Ground-state bootstrap of a ring of quartic oscillators

On the whole of ℝ⁴, with ħ = 1, H = ½(p_x² + p_y² + p_z² + p_w²) + V and
  V = (x² + y² + z² + w²) + 0.25(x⁴ + y⁴ + z⁴ + w⁴) + 2(x²w² + x²y² + y²z² + z²w²) − (x + y + z + w).
Bound the ground energy E₀ on both sides.

Bounds, including derived ones, are rounded outwards (lower ones down, upper ones up). Widths, growth factors and percentages come from the printed numbers, and keep two significant digits.

Expanded, V = 0.25x⁴ + 2x²y² + 2x²w² + 0.25y⁴ + 2y²z² + 0.25z⁴ + 2z²w² + 0.25w⁴ + x² + y² + z² + w² − x − y − z − w. The ground state is invariant under (y, w) → (w, y), (x, z) → (z, x) and (x, y, z, w) → (y, x, w, z). The partial derivatives of V are
  V_x = x³ + 4xy² + 4xw² + 2x − 1
  V_y = 4x²y + y³ + 4yz² + 2y − 1
  V_z = 4y²z + z³ + 4zw² + 2z − 1
  V_w = 4x²w + 4z²w + w³ + 2w − 1
Stationarity, ⟨[H, O]⟩ = 0, gives
  O = xp_x: ⟨p_x²⟩ = ⟨x⁴⟩ + 4⟨x²y²⟩ + 4⟨x²w²⟩ + 2⟨x²⟩ − ⟨x⟩
  O = p_x: ⟨x³⟩ + 4⟨xy²⟩ + 4⟨xw²⟩ + 2⟨x⟩ − 1 = 0
So E₀ = ⟨ε⟩, with ε = 0.75x⁴ + 6x²y² + 6x²w² + 0.75y⁴ + 6y²z² + 0.75z⁴ + 6z²w² + 0.75w⁴ + 2x² + 2y² + 2z² + 2w² − 1.5x − 1.5y − 1.5z − 1.5w.

Every state has ⟨O†O⟩ ≥ 0, and the ground state also has ⟨O†[H, O]⟩ ≥ 0, as O cannot lower its energy. For O = ∂_x + W, with a polynomial W, these are ⟨P⟩ ≥ 0 and ⟨N⟩ ≥ 0, where
  P = xV_x + W² − W_x, N = ½V_xx − 2WV_x + 0.5|∇W|², and likewise in the other variables.

From below:
  O = ∂_x − 0.3 + 1.5x + 0.1x² + 0.4xy + 0.4xw: P₁ = 1.01x⁴ + 0.08x³y + 0.08x³w + 4.16x²y² + 0.32x²yw + 4.16x²w² + 0.3x³ + 1.2x²y + 1.2x²w + 4.19x² − 0.24xy − 0.24xw − 2.1x − 0.4y − 0.4w − 1.41
  O = ∂_y − 0.3 + 1.5y + 0.4xy + 0.1y² + 0.4yz: P₂ = 4.16x²y² + 0.08xy³ + 0.32xy²z + 1.01y⁴ + 0.08y³z + 4.16y²z² + 1.2xy² + 0.3y³ + 1.2y²z − 0.24xy + 4.19y² − 0.24yz − 0.4x − 2.1y − 0.4z − 1.41
  O = ∂_z − 0.3 + 1.5z + 0.4yz + 0.1z² + 0.4zw: P₃ = 4.16y²z² + 0.08yz³ + 0.32yz²w + 1.01z⁴ + 0.08z³w + 4.16z²w² + 1.2yz² + 0.3z³ + 1.2z²w − 0.24yz + 4.19z² − 0.24zw − 0.4y − 2.1z − 0.4w − 1.41
  O = ∂_w − 0.3 + 1.5w + 0.4xw + 0.4zw + 0.1w²: P₄ = 4.16x²w² + 0.32xzw² + 0.08xw³ + 4.16z²w² + 0.08zw³ + 1.01w⁴ + 1.2xw² + 1.2zw² + 0.3w³ − 0.24xw − 0.24zw + 4.19w² − 0.4x − 0.4z − 2.1w − 1.41
  ε − 0.5P₁ − 0.5P₂ − 0.5P₃ − 0.5P₄ = 0.245x⁴ − 0.04x³y − 0.04x³w + 1.84x²y² − 0.16x²yw + 1.84x²w² − 0.04xy³ − 0.16xy²z − 0.16xzw² − 0.04xw³ + 0.245y⁴ − 0.04y³z + 1.84y²z² − 0.04yz³ − 0.16yz²w + 0.245z⁴ − 0.04z³w + 1.84z²w² − 0.04zw³ + 0.245w⁴ − 0.15x³ − 0.6x²y − 0.6x²w − 0.6xy² − 0.6xw² − 0.15y³ − 0.6y²z − 0.6yz² − 0.15z³ − 0.6z²w − 0.6zw² − 0.15w³ − 0.095x² + 0.24xy + 0.24xw − 0.095y² + 0.24yz − 0.095z² + 0.24zw − 0.095w² − 0.05x − 0.05y − 0.05z − 0.05w + 2.82
This is 2.52 plus a sum of squares, whose exact Gram matrix has size 13.
Hence E₀ ≥ 2.52.

From above:
  O = ∂_x + 2.8x: N₅ = −5.6x⁴ − 22.4x²y² − 22.4x²w² − 9.7x² + 2y² + 2w² + 5.6x + 4.92
  O = ∂_y + 2.8y: N₆ = −22.4x²y² − 5.6y⁴ − 22.4y²z² + 2x² − 9.7y² + 2z² + 5.6y + 4.92
  O = ∂_z + 2.8z: N₇ = −22.4y²z² − 5.6z⁴ − 22.4z²w² + 2y² − 9.7z² + 2w² + 5.6z + 4.92
  O = ∂_w + 2.8w: N₈ = −22.4x²w² − 22.4z²w² − 5.6w⁴ + 2x² + 2z² − 9.7w² + 5.6w + 4.92
  −ε − 0.2N₅ − 0.2N₆ − 0.2N₇ − 0.2N₈ − 0.1V_x − 0.1V_y − 0.1V_z − 0.1V_w = 0.37x⁴ + 2.96x²y² + 2.96x²w² + 0.37y⁴ + 2.96y²z² + 0.37z⁴ + 2.96z²w² + 0.37w⁴ − 0.1x³ − 0.4x²y − 0.4x²w − 0.4xy² − 0.4xw² − 0.1y³ − 0.4y²z − 0.4yz² − 0.1z³ − 0.4z²w − 0.4zw² − 0.1w³ − 0.86x² − 0.86y² − 0.86z² − 0.86w² + 0.18x + 0.18y + 0.18z + 0.18w − 3.536
This is −4.76 plus a sum of squares, whose exact Gram matrix has size 13.
Hence E₀ ≤ 4.76.

Give weight 1 to x, y, z and w and weight 2 to each momentum. Both conditions, for all O up to a total weight, and stationarity, for products of two such O, form a semidefinite program in the moments. Its least and greatest ⟨H⟩ bound E₀, and its duals are checked exactly. The width between the bounds is relative to the zero-point energy, E₀ − min V ≈ 3.99.

constraints | free moments | lower | upper | width | seconds
⟨V⟩ with position moments only | 16 | −0.7778 | none | — | 0.02
weight 2, without ⟨O†[H, O]⟩ ≥ 0 | 15 | 2.67 | none | — | 0.05
weight 2 (19 operators) | 22 | 2.67 | 4.44 | 0.44 | 0.06
weight 3 (55 operators) | 74 | 3.2100 | 3.243 | 0.0083 | 0.6
weight 4 (140 operators) | 174 | 3.213749 | 3.21400 | 6.3×10⁻⁵ | 6

Trial states give E₀ ≤ 3.249 (Hartree product) and E₀ ≤ 3.213771 (15 oscillator states a variable). The bootstrap's upper bound passes the first at weight 3.

With constraints left out at weight 3, each bound's distance from the opposite end of the best interval, [3.213749, 3.213771], grows by the factor in brackets:

restriction | lower | upper
momenta appear in no product | 3.201 (×3.4) | 3.87 (×22)
no O above weight 2 mixes variables | 2.81 (×110) | 4.04 (×28)
⟨O†O⟩ only without momenta | 1.42 (×480) | 3.76 (×19)
⟨O†[H, O]⟩ ≥ 0 only to weight 2, stationarity kept | 2.67 (×140) | 4.44 (×42)
⟨O†O⟩ only to weight 2 | 2.67 (×140) | 4.41 (×41)

The same constraints bound other means. The further columns are uncertified.

mean of | certified at weight 3 | a loose optimum at weight 2, without ⟨O†[H, O]⟩ ≥ 0 | Hartree product state
x | [0.2133, 0.2169] | 0.19 | 0.21
x² | [0.2738, 0.2789] | 0.33 | 0.27
xy | [0.0386, 0.0414] | 0.025 | 0.043
yw | [0.0453, 0.0502] | 0.036 | 0.043
x⁴ | [0.219, 0.231] | 0.23 | 0.21
p_x² | [1.099, 1.112] | 0.86 | 1.11

O = x − y + z − w + 0.05x² + 0.01xz − 0.05y² − 0.01yw + 0.05z² − 0.05w² − 0.03x³ + 0.1x²y + 0.1x²w − 0.1xy² − 0.1xw² + 0.03y³ − 0.1y²z + 0.1yz² − 0.03z³ + 0.1z²w − 0.1zw² + 0.03w³ has zero mean, ⟨O[H, O]⟩ ≤ 1.8701 and ⟨O²⟩ ≥ 0.8934, so E₁ − E₀ ≤ 2.094 (diagonalization gives 2.030). A Gaussian with variances 0.22, 0.22, 0.22 and 0.22, centred at (0.21, 0.21, 0.21, 0.21), gives E₀ ≤ 3.2525, above the best upper bound by 0.97% of the zero-point energy. The harmonic approximation min V + ½Σω, with min V ≈ −0.778 and ω ≈ 1.20, 1.80, 1.80, 2.24, gives 2.742, which is provably too low.